What an optimal T2′ certificate looks like

Example 1: arsine, in 6-31G

Arsine (AsH₃, SMILES [AsH3]). Its nuclei are fixed at these points, in Å:
As 0 0.073 0
H2 −0.607 −0.802 −1.051
H3 1.213 −0.802 0
H4 −0.607 −0.802 1.051
We keep 8 electrons in 19 delocalized RHF/6-31G orbitals, and freeze 28 core electrons. They are named by their main parts. Filled in Hartree–Fock: 1 = sp(As) + σ(As–H2) + σ(As–H3) + σ(As–H4), 2 = σ(As–H2) − σ(As–H3) + σ(As–H4), 3 = σ(As–H2) − σ(As–H4), 4 = sp(As). Empty: 5 = σ*(As–H2) − σ*(As–H4), 6 = σ*(As–H2) − σ*(As–H3) + σ*(As–H4), 7 = σ*(As–H2) + σ*(As–H3) + σ*(As–H4). Outer (empty, and beyond the valence shells): 8–16 = s, px, py, pz, dxy, dyz, dz², dxz, dx²−y² on As; 17 = s on H2; 18 = s on H3; 19 = s on H4.

H is the Hamiltonian in these orbitals, defined by its integrals rounded to doubles, and E₀ is its lowest singlet energy, in this finite basis and not the continuum. Energies are in millihartree, measured from the Hartree–Fock energy, rounded to −2235.55147 hartree. Hartree–Fock means the solution that our iterations reach, which need not be the lowest. Bounds are proved, rounding errors included, and other numbers are only computed. The bounds are rounded outwards, and the windows between them come from the printed numbers. A solve can stop short of its optimum, usually by under 0.1 millihartree, so two solves of the same program can differ slightly.

A lower bound L comes from a semidefinite program that writes H − L as a sum of squares, plus terms that vanish at this electron number and spin. The P, Q and G conditions supply the squares O†O in which O is a sum of terms a_p a_q (P), of terms a†_p a†_q (Q), or of terms a†_p a_q and a constant (G). The T2′ condition supplies (C + u)†(C + u) + (C + v)(C + v)†, whose three-body parts cancel. Here C is a sum of cubic terms a†_p a_q a_r, and u and v are sums of single annihilators. We use the doublet part of T2′, in which C has spin ½ and is a sum of terms E_pq a_r, where E_pq = a†_p↑ a_q↑ + a†_p↓ a_q↓. The dual program minimizes the energy over one- and two-electron density matrices that give the vanishing terms a zero mean and no allowed square a negative one. No real state need have these relaxed density matrices. A square's mean is a quadratic form in its coefficients, so each condition says that this form's matrix has no negative eigenvalue. To write it, we normal-order the terms with respect to Hartree–Fock, and count distinct products of spin-orbital operators as orthonormal.

An upper bound comes from a trial state, for which we try two or more choices of orbitals and starting point, suggested by a rough solve with T2′, and keep the most promising. Apart from the bound, we compute the state's second-order perturbation correction, from a random sample of its terms if there are too many to sum. After the rough solve, each solve starts near the trial state's density matrices or from an earlier solution, so a relaxed value that hardly affects the lower bound can stay too close to the trial state's.

A selected-CI trial state of about 500,000 determinants in localized orbitals gives E₀ ≤ −85.1, and second-order perturbation theory would lower its energy by less than 0.01. P, Q and G give E₀ ≥ −100.2, so the window between the bounds is 15.1 wide. Adding T2′ gives E₀ ≥ −85.4, a window of 0.3.

Where the energy is. The pair energy of two occupied orbitals is the mean of the terms of H that move an electron from each into the empty orbitals.
pair (a selection) | in the trial state | relaxed, with P, Q and G | relaxed, with T2′ too
1,1 | −4.6 | −7.2 | −4.6
1,2 | −7.2 | −9.1 | −7.2
1,4 | −4.9 | −6.9 | −4.9
2,3 | −8.6 | −9.8 | −8.6
3,3 | −12.9 | −14.4 | −12.9
3,4 | −8.2 | −8.5 | −8.2
4,4 | −8.6 | −10.4 | −8.6

Where the slack is. The certificate isn't unique, since a conserved quantity such as N̂ times an annihilator can be moved between C and u and v. We move all of those out of C, which makes its coefficients traceless. A block's weight is the sum of its squared coefficients, its rank counts its orthogonal squares that weigh over 1 millihartree, and its slack is the mean of its squares in the trial state. The slacks add up to the window, apart from rounding. A spin multiplet of squares counts once in the rank, and in full in the weight. With T2′, the ranks can depend on how many squares our solver starts with, and need not be what the optimum requires. With P, Q and G alone:
block | rank | weight | slack
singlet P | 123 | 31000 | 2.15
triplet P | 96 | 60000 | 1.27
singlet Q | 7 | 710 | 1.14
triplet Q | 1 | 110 | 0.29
singlet G | 59 | 24000 | 6.73
triplet G | 43 | 20000 | 3.50
With T2′:
block | rank | weight | slack
singlet P | 58 | 9400 | 0.01
triplet P | 48 | 11000 | 0.00
singlet Q | 1 | 73 | 0.01
triplet Q | 0 | under 1 | 0.00
singlet G | 10 | 610 | 0.02
triplet G | 8 | 280 | 0.00
T2′ | 21 | 48000 | 0.23

Dressed annihilators. The Hartree–Fock state is annihilated by a_s if s is empty and by a†_s if s is filled. So call a_s the leading term of s, in u if s is empty and in v if it is filled. Let Z be the Gram matrix of the T2′ squares' coefficients, shared equally between the two spins, and let W be its block on the leading terms. Column s of Z W⁻¹ defines a square τ_s with the coefficient 1 on the leading term of s and 0 on the other leading terms. With no repulsion, W could be f − μ on the empty orbitals and μ − f on the filled ones, for the Fock matrix f and a Fermi level μ. The table compares them, for the valence orbitals and one outer orbital of each type. It then gives, in thousandths, the trial state's mean of the leading term's square alone (n_s or 1 − n_s, for one spin), its mean of τ_s, and the mean of τ_s at the relaxed density matrices of P, Q and G, where a negative value is a violation. We start the solver with each W_ss near |f_ss − μ|. We stop it once the bound has settled, so a W_ss that hardly affects the bound can still be well off its optimal value.
orbital (a selection) | f_ss | W_ss | leading term alone | τ_s | τ_s, relaxed
1 | −853 | 557 | 7.6 | 0.04 | −4.1
2 | −497 | 255 | 19.8 | 0.06 | −5.1
3 | −496 | 255 | 19.8 | 0.06 | −5.1
4 | −386 | 141 | 18.3 | 0.11 | −1.4
5 | 281 | 199 | 19.9 | 0.07 | −5.2
6 | 281 | 199 | 19.9 | 0.07 | −5.2
7 | 456 | 352 | 12.4 | 0.04 | −2.9
8 | 416 | 367 | 1.7 | 0.01 | 0.1
9 | 361 | 319 | 1.8 | 0.01 | −0.2
12 | 3672 | 3416 | 0.1 | 0.00 | 0.0
17 | 1038 | 916 | 1.3 | 0.00 | 0.0

Off the diagonal:
orbitals (a selection) | f_st | W_st
6,18 (empty) | −234 | −198
7,18 (empty) | 209 | 178
5,17 (empty) | 203 | 171
6,9 (empty) | 121 | 85

Double excitations. If the state has the amplitude t on the excitation i↑ j↓ → a↑ b↓, then to first order τ_a needs the term −t E_bj a_i and τ_i the term t E_jb a_a, in order to vanish on it. First-order perturbation theory with the diagonal of f gives t = −(ai|bj)/Δ, where Δ = f_aa + f_bb − f_ii − f_jj. The trial state's counterpart is ⟨a†_a↑ a†_b↓ a_j↓ a_i↑⟩.
i,j → a,b (a selection) | (ai|bj) | Δ | first-order t | trial state | coefficient in τ_a | in τ_i
1,1 → 6,6 | 39 | 2268 | −0.017 | −0.017 | 0.015 | −0.021
1,1 → 7,7 | 59 | 2618 | −0.023 | −0.029 | 0.020 | −0.031
1,2 → 6,7 | 29 | 2087 | −0.014 | −0.022 | 0.019 | −0.020
2,1 → 6,7 | 34 | 2087 | −0.016 | −0.021 | 0.019 | −0.024
2,2 → 7,7 | 50 | 1906 | −0.026 | −0.035 | 0.032 | −0.035
2,2 → 18,18 | 53 | 3070 | −0.017 | −0.018 | 0.018 | −0.011
2,3 → 6,5 | 30 | 1555 | −0.019 | −0.028 | 0.025 | −0.029
2,4 → 6,6 | 22 | 1445 | −0.015 | −0.026 | 0.023 | −0.028
2,4 → 6,7 | −25 | 1620 | 0.015 | 0.025 | −0.020 | 0.023
2,4 → 7,6 | −25 | 1620 | 0.015 | 0.025 | −0.021 | 0.026
3,2 → 6,5 | 26 | 1555 | −0.017 | −0.029 | 0.026 | −0.030
3,3 → 5,5 | 85 | 1554 | −0.055 | −0.080 | 0.071 | −0.084
3,3 → 6,6 | 29 | 1554 | −0.019 | −0.023 | 0.020 | −0.025
3,3 → 7,7 | 50 | 1904 | −0.026 | −0.035 | 0.032 | −0.035
3,4 → 5,6 | −22 | 1444 | 0.015 | 0.026 | −0.023 | 0.028
4,4 → 5,5 | 46 | 1334 | −0.034 | −0.054 | 0.052 | −0.068
4,4 → 7,7 | 25 | 1684 | −0.015 | −0.019 | 0.016 | −0.021
4,4 → 10,10 | 38 | 1492 | −0.025 | −0.032 | 0.033 | −0.025

Other terms. These are the largest coefficients of E_pq a_r in some of the τ_s. Before each we give the integral (sr|pq), to which its product with a†_s contributes.

τ_5:
p,q,r | (sr|pq) | coefficient
1,3,4 | 51 | 0.09
8,11,4 | −24 | −0.07
5,3,3 | 85 | 0.07
11,8,4 | −24 | −0.07
19,19,4 | −55 | −0.07
3,1,4 | 51 | 0.07
17,17,4 | 55 | 0.07
4,1,3 | 45 | 0.06

τ_11:
p,q,r | (sr|pq) | coefficient
10,4,11 | −29 | 0.03
11,3,11 | 20 | −0.03
14,14,5 | 107 | 0.03
13,13,5 | 103 | 0.03
15,15,5 | 104 | 0.03
10,4,5 | −20 | −0.02
12,12,5 | 92 | 0.02
13,13,3 | 99 | 0.02

How the squares rebuild H. The term a†_s↑ a†_p↓ a_q↓ a_r↑ has the coefficient (sr|pq) in H. The T2′ squares supply it through products of a cubic term with a single operator from u or v, which can carry any of the four indices, and through products of two cubic terms. Up to rounding, the parts in each row add up to the integral.
integral (a selection) | value | single s | single r | single p | single q | two cubic terms | P | Q and G
(1,2|1,2) | 93 | 25 | 6 | 25 | 6 | 11 | 0 | 20
(1,2|4,6) | 52 | 20 | 0 | 14 | 11 | 6 | 0 | 1
(1,2|6,7) | 65 | 15 | 7 | 7 | 26 | 9 | 1 | 1
(1,4|1,4) | 60 | 15 | 4 | 15 | 4 | 1 | 0 | 21
(1,4|2,6) | 45 | 13 | 2 | 14 | 11 | 3 | 0 | 1
(1,7|1,7) | 59 | 17 | 7 | 17 | 7 | 1 | 3 | 6
(2,6|18,6) | 44 | 14 | 9 | 10 | 6 | −2 | 9 | −1
(2,18|6,18) | −51 | −5 | −24 | −1 | −20 | 2 | −3 | 0
(3,5|3,5) | 85 | 21 | 15 | 21 | 15 | 2 | 4 | 5
(6,7|6,7) | 64 | 4 | 10 | 4 | 10 | 4 | 30 | 1
(6,18|6,18) | 59 | 1 | 21 | 1 | 21 | −1 | 16 | 0

Example 2: arsine with its As–H4 bond stretched to 2.35 Å, in 6-31G*

The definitions and methods carry over from above, with every symbol now referring to this example.

Arsine (AsH₃, SMILES [AsH3]), with its As–H4 bond stretched from 1.50 to 2.35 Å. Its nuclei are fixed at these points, in Å:
As −0.061 0.065 0
H2 −0.139 −0.997 1.051
H3 −0.139 −0.997 −1.051
H4 2.28 −0.15 0
We keep 8 electrons in 24 localized RHF/6-31G* orbitals, and freeze 28 core electrons. Filled in Hartree–Fock: 1 = sp(As), 2 = σ(As–H2), 3 = σ(As–H3), 4 = σ(As–H4). Empty: 5 = σ*(As–H2), 6 = σ*(As–H3), 7 = σ*(As–H4). Outer (empty, and beyond the valence shells): 8–21 = s, px, py, pz, dxy, dyz, dz², dxz, dx²−y², dxy′, dyz′, dz²′, dxz′, dx²−y²′ on As; 22 = s on H2; 23 = s on H3; 24 = s on H4.

Energies are in millihartree, measured from the Hartree–Fock energy, rounded to −2235.53395 hartree.

A selected-CI trial state of about 1.4 million determinants in natural orbitals gives E₀ ≤ −154.8, and second-order perturbation theory would lower its energy by 0.01. P, Q and G give E₀ ≥ −187.8, so the window between the bounds is 33.0 wide. Adding T2′ gives E₀ ≥ −156.0, a window of 1.2.

Where the energy is.
pair (a selection) | in the trial state | relaxed, with P, Q and G | relaxed, with T2′ too
1,1: sp(As), sp(As) | −19.4 | −26.6 | −19.7
1,3: sp(As), σ(As–H3) | −8.6 | −10.0 | −8.7
1,4: sp(As), σ(As–H4) | −10.1 | −12.1 | −10.2
2,3: σ(As–H2), σ(As–H3) | −6.0 | −8.2 | −6.1
2,4: σ(As–H2), σ(As–H4) | −5.5 | −7.4 | −5.6
3,3: σ(As–H3), σ(As–H3) | −19.5 | −24.6 | −19.6
4,4: σ(As–H4), σ(As–H4) | −39.2 | −41.6 | −39.3

Where the slack is. With P, Q and G alone:
block | rank | weight | slack
singlet P | 221 | 59000 | 6.04
triplet P | 180 | 81000 | 4.87
singlet Q | 5 | 550 | 1.73
triplet Q | 0 | under 1 | 0.00
singlet G | 97 | 33000 | 13.94
triplet G | 69 | 21000 | 6.30
With T2′:
block | rank | weight | slack
singlet P | 98 | 9300 | 0.03
triplet P | 78 | 9300 | 0.01
singlet Q | 1 | 58 | 0.02
triplet Q | 0 | under 1 | 0.00
singlet G | 14 | 1500 | 0.13
triplet G | 7 | 69 | 0.00
T2′ | 28 | 62000 | 0.90

Dressed annihilators. Here W is nearly singular, so in forming the τ_s we don't count the leading term of 7.
orbital (a selection) | f_ss | W_ss | leading term alone | τ_s | τ_s, relaxed
1 sp(As) | −547 | 223 | 29.6 | 0.43 | −9.5
2 σ(As–H2) | −599 | 283 | 21.0 | 0.24 | −8.0
3 σ(As–H3) | −599 | 283 | 21.0 | 0.24 | −8.0
4 σ(As–H4) | −376 | 127 | 105.6 | 0.37 | −7.5
5 σ*(As–H2) | 338 | 290 | 18.4 | 0.15 | −5.1
6 σ*(As–H3) | 338 | 290 | 18.4 | 0.15 | −5.1
7 σ*(As–H4) | 74 | 67 | 104.8 | – | –
8 outer s(As) | 414 | 403 | 2.6 | 0.02 | −0.3
9 outer px(As) | 412 | 393 | 2.6 | 0.03 | −0.4
12 outer dxy(As) | 861 | 787 | 4.4 | 0.05 | −2.5
22 outer s(H2) | 1012 | 919 | 1.3 | 0.01 | 0.0

Off the diagonal:
orbitals (a selection) | f_st | W_st
1,3 (occupied) | −129 | 107
2,3 (occupied) | −88 | 75
1,4 (occupied) | −60 | 45
2,4 (occupied) | −32 | 27
13,18 (empty) | −919 | −916
16,21 (empty) | −836 | −825
14,19 (empty) | −799 | −789
12,17 (empty) | −784 | −768

Double excitations.
i,j → a,b (a selection) | (ai|bj) | Δ | first-order t | trial state | coefficient in τ_a | in τ_i
1,1 → 6,6: sp(As), sp(As) → σ*(As–H3), σ*(As–H3) | 41 | 1770 | −0.023 | −0.037 | 0.036 | −0.045
1,1 → 7,7: sp(As), sp(As) → σ*(As–H4), σ*(As–H4) | 41 | 1242 | −0.033 | −0.036 | – | −0.064
1,1 → 12,7: sp(As), sp(As) → outer dxy(As), σ*(As–H4) | −31 | 2029 | 0.015 | 0.022 | −0.027 | 0.028
1,1 → 12,12: sp(As), sp(As) → outer dxy(As), outer dxy(As) | 45 | 2816 | −0.016 | −0.023 | 0.024 | −0.020
1,2 → 6,14: sp(As), σ(As–H2) → σ*(As–H3), outer dz²(As) | 22 | 2378 | −0.009 | −0.014 | 0.015 | −0.015
1,3 → 6,14: sp(As), σ(As–H3) → σ*(As–H3), outer dz²(As) | −13 | 2378 | 0.005 | 0.010 | −0.009 | 0.008
1,4 → 6,15: sp(As), σ(As–H4) → σ*(As–H3), outer dxz(As) | 20 | 2118 | −0.009 | −0.013 | 0.015 | −0.015
1,4 → 10,7: sp(As), σ(As–H4) → outer py(As), σ*(As–H4) | −16 | 1351 | 0.012 | 0.013 | −0.016 | 0.018
2,1 → 13,5: σ(As–H2), sp(As) → outer dyz(As), σ*(As–H2) | 13 | 2767 | −0.005 | −0.010 | 0.010 | −0.009
2,2 → 5,5: σ(As–H2), σ(As–H2) → σ*(As–H2), σ*(As–H2) | 122 | 1874 | −0.065 | −0.096 | 0.086 | −0.088
2,2 → 22,22: σ(As–H2), σ(As–H2) → outer s(H2), outer s(H2) | 71 | 3222 | −0.022 | −0.024 | 0.023 | −0.011
3,1 → 6,6: σ(As–H3), sp(As) → σ*(As–H3), σ*(As–H3) | −12 | 1822 | 0.007 | 0.026 | −0.024 | 0.020
3,1 → 15,7: σ(As–H3), sp(As) → outer dxz(As), σ*(As–H4) | 20 | 2077 | −0.010 | −0.012 | 0.015 | −0.015
3,2 → 5,6: σ(As–H3), σ(As–H2) → σ*(As–H2), σ*(As–H3) | 9 | 1874 | −0.005 | −0.010 | 0.008 | −0.009
3,3 → 13,13: σ(As–H3), σ(As–H3) → outer dyz(As), outer dyz(As) | 29 | 3764 | −0.008 | −0.010 | 0.010 | −0.007
3,3 → 14,14: σ(As–H3), σ(As–H3) → outer dz²(As), outer dz²(As) | 36 | 2986 | −0.012 | −0.014 | 0.016 | −0.016
3,3 → 15,15: σ(As–H3), σ(As–H3) → outer dxz(As), outer dxz(As) | 27 | 2912 | −0.009 | −0.010 | 0.011 | −0.011
3,4 → 6,7: σ(As–H3), σ(As–H4) → σ*(As–H3), σ*(As–H4) | 16 | 1387 | −0.012 | −0.014 | 0.012 | −0.012
4,1 → 7,7: σ(As–H4), sp(As) → σ*(As–H4), σ*(As–H4) | −7 | 1071 | 0.007 | 0.048 | – | 0.022
4,1 → 16,7: σ(As–H4), sp(As) → outer dx²−y²(As), σ*(As–H4) | −22 | 2005 | 0.011 | 0.022 | −0.019 | 0.019
4,3 → 6,7: σ(As–H4), σ(As–H3) → σ*(As–H3), σ*(As–H4) | 8 | 1387 | −0.006 | −0.015 | 0.007 | −0.013
4,4 → 7,7: σ(As–H4), σ(As–H4) → σ*(As–H4), σ*(As–H4) | 133 | 900 | −0.148 | −0.276 | – | −0.288
4,4 → 7,8: σ(As–H4), σ(As–H4) → σ*(As–H4), outer s(As) | 10 | 1240 | −0.008 | −0.011 | – | −0.007
4,4 → 24,24: σ(As–H4), σ(As–H4) → outer s(H4), outer s(H4) | 64 | 2916 | −0.022 | −0.012 | 0.026 | −0.004

Other terms.

τ_1, led by sp(As):
p,q,r | (sr|pq) | coefficient
7,12,1: σ*(As–H4), outer dxy(As), sp(As) | −44 | 0.12
22,22,2: outer s(H2), outer s(H2), σ(As–H2) | 5 | 0.10
23,23,3: outer s(H3), outer s(H3), σ(As–H3) | 5 | 0.10
24,24,7: outer s(H4), outer s(H4), σ*(As–H4) | 31 | −0.09
17,17,1: outer dxy′(As), outer dxy′(As), sp(As) | 527 | −0.09
9,17,1: outer px(As), outer dxy′(As), sp(As) | 26 | −0.09
8,10,1: outer s(As), outer py(As), sp(As) | 57 | −0.09
20,20,1: outer dxz′(As), outer dxz′(As), sp(As) | 520 | −0.09

τ_15, led by outer dxz(As):
p,q,r | (sr|pq) | coefficient
2,2,4: σ(As–H2), σ(As–H2), σ(As–H4) | −31 | −0.03
3,3,4: σ(As–H3), σ(As–H3), σ(As–H4) | 31 | 0.03
15,7,7: outer dxz(As), σ*(As–H4), σ*(As–H4) | 36 | 0.02
6,1,7: σ*(As–H3), sp(As), σ*(As–H4) | 25 | 0.02
5,1,7: σ*(As–H2), sp(As), σ*(As–H4) | −25 | −0.02
20,14,14: outer dxz′(As), outer dz²(As), outer dz²(As) | 0 | −0.02
2,2,7: σ(As–H2), σ(As–H2), σ*(As–H4) | −38 | −0.02
3,3,7: σ(As–H3), σ(As–H3), σ*(As–H4) | 38 | 0.02

τ_16, led by outer dx²−y²(As):
p,q,r | (sr|pq) | coefficient
1,1,1: sp(As), sp(As), sp(As) | 30 | 0.04
24,24,7: outer s(H4), outer s(H4), σ*(As–H4) | −50 | −0.02
10,8,1: outer py(As), outer s(As), sp(As) | 16 | 0.02
16,1,1: outer dx²−y²(As), sp(As), sp(As) | 43 | 0.02
7,1,7: σ*(As–H4), sp(As), σ*(As–H4) | −28 | −0.02
7,1,4: σ*(As–H4), sp(As), σ(As–H4) | −22 | −0.02
1,1,3: sp(As), sp(As), σ(As–H3) | −8 | −0.02
1,1,2: sp(As), sp(As), σ(As–H2) | −8 | −0.02

How the squares rebuild H.
integral (a selection) | value | single s | single r | single p | single q | two cubic terms | P | Q and G
(1,4|1,7) | 29 | 13 | −3 | 13 | 2 | 2 | 1 | 0
(1,4|1,12) | −22 | −5 | 1 | −3 | −12 | −1 | −1 | −1
(2,5|2,5) | 122 | 22 | 29 | 22 | 29 | 0 | 13 | 6
(4,7|4,7) | 133 | 38 | 18 | 38 | 18 | 11 | 6 | 4
(4,7|24,7) | −82 | −21 | −6 | −20 | −3 | −6 | −26 | 1
(4,24|7,24) | −74 | −3 | −42 | 0 | −36 | 0 | 7 | 0
(5,22|5,22) | 87 | 0 | 7 | 0 | 7 | 2 | 72 | 0
(7,24|7,24) | 100 | 2 | 48 | 2 | 48 | 1 | −1 | 0